Bound states of a waveguide junction with three leads

· · · · · · ↑ ·
· · · · · A B ·
· · · · C D E ·
· · F G H I J K
← L M N · · · ·
· O P Q R S T ·
· · · · U · ↓ ·

The lettered columns are 3, 3, 2, 2, 2, 2 and 3 wide, and the rows, from the top, 3, 3, 2, 3, 3 and 3 high. Each arrow continues its row or column to infinity. With hard walls, bound the eigenvalues λₙ of −∇² below the continuum.

Bounds are rounded outwards (lower ones down, upper ones up). Gaps and binding energies come from the printed numbers.

The leads are 2 and 3 wide, so the continuum's edge is π²/9 = 1.096623. Cutting off the leads and separating these pieces, with Neumann conditions on all sides that aren't entirely wall, can only lower any level that lies below the edge:

piece | size | hard on | levels/π²
AB | 4×3 | left, right | (1/4)² + 0 = 1/16; too high: (1/4)² + (1/3)² = 25/144
CDE | 6×3 | left, right | (1/6)² + 0 = 1/36; too high: (1/3)² + 0 = 1/9
FGMNPQ | 5×8 | bottom, top | 0 + (1/8)² = 1/64; (1/5)² + (1/8)² = 89/1600; 0 + (1/4)² = 1/16; (1/5)² + (1/4)² = 41/400; too high: 0 + (3/8)² = 9/64
HIJK | 9×2 | right, bottom | (1/18)² + (1/4)² = 85/1296; (1/6)² + (1/4)² = 13/144; too high: (5/18)² + (1/4)² = 181/1296
LO | 3×6 | bottom, top | 0 + (1/6)² = 1/36; too high: 0 + (1/3)² = 1/9
RST | 6×3 | right, top | (1/12)² + (1/6)² = 5/144; (1/4)² + (1/6)² = 13/144; too high: (5/12)² + (1/6)² = 29/144
U | 2×3 | left, right, bottom | too high: (1/2)² + (1/6)² = 5/18

With eleven values below 1/9, at most eleven levels lie there. Hard walls around CDEHIJ (6×5, with 61/900) and LMNOPQ (8×6, with 25/576 and 13/144) prove at least three.

Cut each lead off. A hard wall at the cut raises the levels. A Robin wall with the coefficient κ = √(t − ε), where t is that lead's threshold, can only lower any level that lies below the energy ε. With ε at the edge, finite elements (Lehmann–Goerisch from below, Ritz from above) bracket the count:

lead kept, in widths | Robin levels ≥ | hard levels ≤ | count | time
0 | 0.3409, 0.5372, 0.6899, 0.8584, 1.013, 1.082, 1.276 | 0.3558, 0.5389, 0.7686, 0.8702, 1.038, 1.154 | 5 to 6 | 0.5 s
1/2 | 0.3490, 0.5375, 0.7267, 0.8614, 1.015, 1.087, 1.236 | 0.3500, 0.5377, 0.7379, 0.8640, 1.018, 1.120 | 5 to 6 | 0.7 s
3/2 | 0.3494, 0.5375, 0.7320, 0.8625, 1.015, 1.089, 1.173 | 0.3495, 0.5376, 0.7325, 0.8628, 1.016, 1.104 | 5 to 6 | 0.6 s

Putting ε at each level gives the lower bounds below, and trial tails that decay at the rate κ give the upper ones. Binding is the edge minus the upper bound.

n | widest lead's κ | lower | upper | binding/edge | gap/binding
1 | 0.8642 | 0.349483 | 0.349486 | 68.1% | 0.00040%
2 | 0.7476 | 0.537524 | 0.537530 | 51.0% | 0.0011%
3 | 0.6035 | 0.732239 | 0.732250 | 33.2% | 0.0030%
4 | 0.4836 | 0.862608 | 0.862626 | 21.3% | 0.0077%
5 | 0.2844 | 1.01570 | 1.01572 | 7.38% | 0.025%
6 | 0.06203 | 1.092699 | 1.092766 | 0.35% | 1.7%

So exactly six levels lie below the edge, and the hard walls miss one. The maps give the trial probabilities in percent (uncertified), with the sign of ψ, or ± where both signs matter.

n = 1, with under 1% in the leads:
 ·  ·  ·  · <1 <1  ·
 ·  ·  · <1 <1 <1  ·
 ·  3  1 <1 <1 <1 <1
12 39  8  ·  ·  ·  ·
 9 23  5 <1 <1 <1  ·
 ·  ·  · <1  ·  ·  ·

n = 2, with under 1% in the leads:
  ·   ·   ·   ·  +5  +4   ·
  ·   ·   · +10 +43 +18   ·
  ·  <1  <1  +4 +11  +5  <1
 <1  <1  <1   ·   ·   ·   ·
 <1  <1  <1  <1  <1  <1   ·
  ·   ·   ·  <1   ·   ·   ·

n = 3, with 2% in the leads:
  ·   ·   ·   ·  <1  <1   ·
  ·   ·   ·  <1  <1  <1   ·
  ·  −5  −3  <1  <1  <1  <1
+26 ±16 −13   ·   ·   ·   ·
+21  ±7  −6  −1  <1  <1   ·
  ·   ·   ·  <1   ·   ·   ·

n = 4, with under 1% in the leads:
  ·   ·   ·   ·  <1  <1   ·
  ·   ·   ·  <1  <1  <1   ·
  · −11  −5  <1  <1  <1  <1
 −5 −19  ±6   ·   ·   ·   ·
 ±1 +21 +22  +8  +2  <1   ·
  ·   ·   ·  <1   ·   ·   ·

n = 5, with 1% in the leads:
  ·   ·   ·   · +24 +27   ·
  ·   ·   ·  −6 ±13 ±10   ·
  ·  <1  <1  −7 −10  −2  <1
 <1  <1  <1   ·   ·   ·   ·
 <1  <1  <1  <1  <1  <1   ·
  ·   ·   ·  <1   ·   ·   ·

n = 6, with 41% in the leads:
  ·   ·   ·   ·  <1  <1   ·
  ·   ·   ·  <1  <1  <1   ·
  ·  +1  <1  <1  <1  <1  <1
+10  ±2  <1   ·   ·   ·   ·
 ±1  −7  +5 +19 +11  +2   ·
  ·   ·   ·  +1   ·   ·   ·